A particle in a polyiamond of 33 triangles

▲A ▼B ▲C ▼D ▲E ▼F ·· ··
▼G ▲H ▼I ▲J ▼K ▲L ·· ··
▲M ▼N ▲O ▼P ▲Q ▼R ▲S ··
▼T ▲U ▼V ▲W ▼X ▲Y ▼Z ··
·· ▼a ▲b ▼c ▲d ▼e ▲f ▼g

These equilateral triangles of side 1 are joined along their common edges. Bound the lowest eigenvalue λ₁ of the continuum −∇² with hard walls. Which corners limit the accuracy?

Bounds are rounded outwards (lower ones down, upper ones up), and the tabulated levels μ are rounded down. Gaps come from the printed bounds.

The area is 33√3/4, so Faber–Krahn gives λ₁ ≥ 1.271. Along the three lattice directions, chord lengths ℓ are at most (5, 5, 4) in O, P and V; (5, 4, 4) in N, Q, W, X and c; (4, 4, 4) in R. Each chord costs at least π²/ℓ², |∇ψ|² is 2/3 of the three squared derivatives' sum, and no triangle, listed or not, has a smaller Σ1/ℓ² than the first, so λ₁ ≥ (2π²/3)(1/25 + 1/25 + 1/16) ≥ 0.9376.

Crouzeix–Raviart functions are linear on each triangle and match only at edge midpoints. Their lowest level μ obeys μu = 16u − 4s, where s sums u over the other edges of an edge's two triangles. By Collatz–Wielandt, the largest s/u for any positive u on the 41 inner edges bounds μ from below:

edge | u | s | s/u ≤
AB | 11 | 14 + 25 = 39 | 3.546
AG | 14 | 11 + 38 = 49 | 3.500
BC | 25 | 11 + 28 + 52 = 91 | 3.640
CD | 28 | 25 + 52 + 25 = 102 | 3.643
CI | 52 | 25 + 28 + 62 + 75 = 190 | 3.654
DE | 25 | 28 + 19 + 42 = 89 | 3.560
EF | 19 | 25 + 42 = 67 | 3.527
EK | 42 | 25 + 19 + 68 + 41 = 153 | 3.643
GH | 38 | 14 + 62 + 61 = 137 | 3.606
HI | 62 | 52 + 38 + 61 + 75 = 226 | 3.646
HN | 61 | 38 + 62 + 44 + 79 = 223 | 3.656
IJ | 75 | 52 + 62 + 68 + 91 = 273 | 3.640
JK | 68 | 42 + 75 + 91 + 41 = 249 | 3.662
JP | 91 | 75 + 68 + 96 + 93 = 332 | 3.649
KL | 41 | 42 + 68 + 40 = 150 | 3.659
LR | 40 | 41 + 69 + 35 = 145 | 3.625
MN | 44 | 61 + 21 + 79 = 161 | 3.660
MT | 21 | 44 + 32 = 76 | 3.620
NO | 79 | 61 + 44 + 96 + 87 = 288 | 3.646
OP | 96 | 91 + 79 + 87 + 93 = 350 | 3.646
OV | 87 | 79 + 96 + 63 + 80 = 318 | 3.656
PQ | 93 | 91 + 96 + 69 + 84 = 340 | 3.656
QR | 69 | 40 + 93 + 84 + 35 = 252 | 3.653
QX | 84 | 93 + 69 + 80 + 65 = 307 | 3.655
RS | 35 | 40 + 69 + 19 = 128 | 3.658
SZ | 19 | 35 + 34 = 69 | 3.632
TU | 32 | 21 + 63 + 31 = 115 | 3.594
UV | 63 | 87 + 32 + 31 + 80 = 230 | 3.651
Ua | 31 | 32 + 63 + 17 = 112 | 3.613
VW | 80 | 87 + 63 + 80 + 62 = 292 | 3.650
WX | 80 | 84 + 80 + 62 + 65 = 291 | 3.638
Wc | 62 | 80 + 80 + 31 + 33 = 224 | 3.613
XY | 65 | 84 + 80 + 34 + 40 = 238 | 3.662
YZ | 34 | 19 + 65 + 40 = 124 | 3.648
Ye | 40 | 65 + 34 + 26 + 20 = 145 | 3.625
ab | 17 | 31 + 31 = 62 | 3.648
bc | 31 | 62 + 17 + 33 = 112 | 3.613
cd | 33 | 62 + 31 + 26 = 119 | 3.607
de | 26 | 40 + 33 + 20 = 93 | 3.577
ef | 20 | 40 + 26 + 6 = 72 | 3.600
fg | 6 | 20 | 3.334

So μ ≥ 16 − 4×249/68 = 23/17, from JK. Liu's bound 1/λ₁ ≤ 1/μ + (0.1893h)² allows for what such functions miss on triangles of side h. With h = 1 it gives λ₁ ≥ 1.290. From above, take a continuous piecewise linear ψ with these values on the lattice with h = 1/2, where dots lie on the wall:

     ·   ·   ·   ·   ·   ·   ·
   ·   3   5   5   5   2   ·
 ·   3   7  10  10   7   ·
   ·   6  12  15  14   8   ·
     ·  11  17  18  15   8   ·
   ·   8  16  20  19  15   7   ·
 ·   5  12  18  20  18  12   5   ·
   ·   7  13  17  17  13   7   ·
     ·   6  11  13  11   7   ·   ·   ·
       ·   4   6   6   5   2   0   ·
         ·   ·   ·   ·   ·   ·   ·

With Σψ² = 6451 and Σψψ′ = 17533 over neighbouring pairs, λ₁ ≤ 32(19353 − 17533)/(19353 + 17533) ≤ 1.579. On finer meshes, the same two methods give:

h | edges | μ | lower | upper | gap/upper | time
1/2 | 181 | 1.4787 | 1.459 | 1.571 | 7.1% | 10 ms
1/4 | 758 | 1.5001 | 1.495 | 1.530 | 2.3% | 20 ms
1/8 | 3100 | 1.5076 | 1.506 | 1.518 | 0.79% | 50 ms
1/16 | 12536 | 1.5103 | 1.5099 | 1.5138 | 0.26% | 0.7 s (also bounding λ₂ to λ₅)

The finest mesh also proves λ₂ ≥ ρ = 3.16. For a normalized trial state u of energy Λ < ρ and a field σ with div σ = −Λu, let η² = ∫|σ − ∇u|². Lehmann–Goerisch gives 1/λ₁ ≤ 1/Λ + ρη²/(Λ²(ρ − Λ)).

degree | triangles | η² | lower | upper Λ | gap/upper | time
2 | 132 | 0.0058 | 1.505 | 1.517 | 0.79% | 20 ms
4 | 132 | 0.0012 | 1.5102 | 1.51259 | 0.16% | 20 ms
2 | 208, graded | 0.0010 | 1.5108 | 1.5128 | 0.13% | 10 ms
4 | 284, graded | 6.1×10⁻⁶ | 1.511812 | 1.5118244 | 0.00082% | 40 ms

At a corner of angle θ, ψ grows as r to the power 180°/θ. With degree 4 and no grading, the small triangles that touch singular corners hold these shares of η²:

corner shared by | angle | exponent | share
YZefg | 300° | 3/5 | 52.9%
GHMN | 240° | 3/4 | 31.3%
EFKL | 240° | 3/4 | 15.0%
MT | 120° | 3/2 | 0.2%
SZ | 120° | 3/2 | 0.1%
ab | 120° | 3/2 | 0.1%
the other three together | – | – | 0.1%

The rest of the mesh holds 0.3%.